Lower bounds from spin-reflection positivity for a C₁₁H₁₁ radical with one hexagon in the Hubbard model

The molecule is C₁₁H₁₁, with the SMILES [CH2]c1cc(C=C)cc(C=C)c1. Its 11 carbons, numbered in that order, have one π orbital each, and the 11 bonds are 1–2–3–4–5–6, 7–8–9–10, 2–11, 4–7 and 8–11. The Hamiltonian is H = −t Σ hᵢⱼ + U Σ nᵢ↑nᵢ↓, where hᵢⱼ = Σσ (c†ᵢσ cⱼσ + h.c.) hops along a bond. Here t = 1 and U = 2, so energies are in units of t.

E(M) is the lowest energy of this finite lattice model with 11 π electrons and Sᶻ = M, that is, with total spin at least M. We certify these energies and the spin gap.

Bounds are rounded outwards (lower ones down, upper ones up), unless marked ≈. Differences and percentages come from the printed numbers, and errors marked < are rounded up.

Atoms 1, 3, 5, 7, 9 and 11 form one sublattice, against five in the other, and we start from half the difference, M = 1/2. Exchange particles and holes for the down spins, with a sign on one sublattice. A state becomes a 462×462 matrix W, indexed by the occupations a of six up electrons and b of six down holes. H acts as L(W) = TW + WT + D∘W, where T is the spinless hopping, ∘ multiplies entries, and D(a, b) = 12 − 2a·b. The cross term is minus a Gram matrix.

Replacing a Hermitian W by |W| can't raise that term and changes no other, so some lowest state has W₀ ⪰ 0 (Lieb). If W ≻ 0 and L(W) ⪰ eW, then E(1/2) tr(W₀W) = tr(W₀L(W)) ≥ e tr(W₀W). This matrix form of Barta's bound needs only 462×462 factorizations for 213,444 amplitudes. The Hückel levels are ±2.2725, ±1.6180, ±1.4924, ±0.7801, ±0.6180 and 0. W = 1 has L(W) = 2T, so the lowest six give e ≈ 2×(−6.7810) = −13.5620. The best determinant found gives −8.38010 and a converged Lanczos vector −9.12023. Errors below are measured from the latter, as shares of the correlation energy between the two, 0.74013.

The matrix exp(−βT) is a projected spin-density-wave state, and multiplying its entries by exp(−gD), a Gutzwiller factor, keeps it positive. With tr W² = 1 and δ = 10⁻⁷ added to the diagonal, the largest e and the Rayleigh quotient bracket E(1/2) (a dash is below −100):

β | g = 0 | g = 0.05 | g = 0.1 | g = 0.2 | g = 0.3
0.3 | [−10.9, −5.5] | [−11.1, −5.2] | [−11.2, −4.8] | [−11.5, −4.1] | [−11.8, −3.5]
0.5 | [−9.95, −7.2] | [−10.2, −7.0] | [−10.4, −6.7] | [−10.7, −6.0] | [−11.1, −5.2]
0.7 | [−22, −8.0] | [−9.89, −7.9] | [−9.79, −7.8] | [−10.2, −7.2] | [−10.6, −6.5]
1.5 | [–, −8.46] | [−43, −8.70] | [−18.6, −8.84] | [−9.55, −8.82] | [−9.79, −8.45]
3 | [–, −8.31] | [−61, −8.64] | [−30, −8.87] | [−22, −9.030] | [−17.7, −8.81]
10 | [–, −8.25] | [–, −8.59] | [–, −8.83] | [–, −9.01] | [–, −8.82]

The best lower bound here, at β = 1.5 and g = 0.2, errs by 58%, and the best upper bound, at β = 3 and g = 0.2, by 12%. The latter state's own lower bound is worse than that of W = 1. Lanczos vectors grown from W = 1 needn't be positive, so δ is tuned for their lower bounds.

steps | least eigenvalue of W | δ | E(1/2) ≥ | error | E(1/2) ≤ | error
4 | −0.04 | 0.1 | −10.90 | 240% | −7.277 | 249%
8 | −0.01 | 0.1 | −9.72 | 81% | −8.851 | 36%
12 | −0.02 | 0.3 | −11.21 | 282% | −9.090 | 4.1%
16 | −0.002 | 0.03 | −10.82 | 230% | −9.1186 | 0.22%
24 | −2×10⁻⁵ | 3×10⁻⁴ | −9.23 | 15% | −9.12022 | 0.0014%
32 | 4×10⁻⁷ | 10⁻⁵ | −9.1261 | 0.79% | −9.12023 | <0.002%

After 78 Lanczos steps, W's eigenvalues begin 0.908, 0.219, 0.201, 0.151 and 0.123. With δ = 10⁻⁹ it proves −9.12024 ≤ E(1/2) ≤ −9.12023, in 3.1 s. Other sectors go the same way.

M | size of W | free electrons | E(M) ≥ | E(M) ≤ | E(M) − E(M − 1)
1/2 | 462 | −13.5620 | −9.1203 | −9.1202 | –
3/2 | 330 | −12.3260 | −8.2684 | −8.2683 | [0.8518, 0.8520]
5/2 | 165 | −10.7658 | −7.2929 | −7.2928 | [0.9754, 0.9756]
7/2 | 55 | −7.7810 | −5.2241 | −5.2240 | [2.0687, 2.0689]
9/2 | 11 | −4.5450 | −2.9975 | −2.9974 | [2.2265, 2.2267]
11/2 | 1 | 0.0000 | 0.0000 | 0.0000 | [2.9974, 2.9975]

So the ground state is a doublet, and the lowest state of higher spin is 0.8518 to 0.8520 above it, against 1.2360 for free electrons.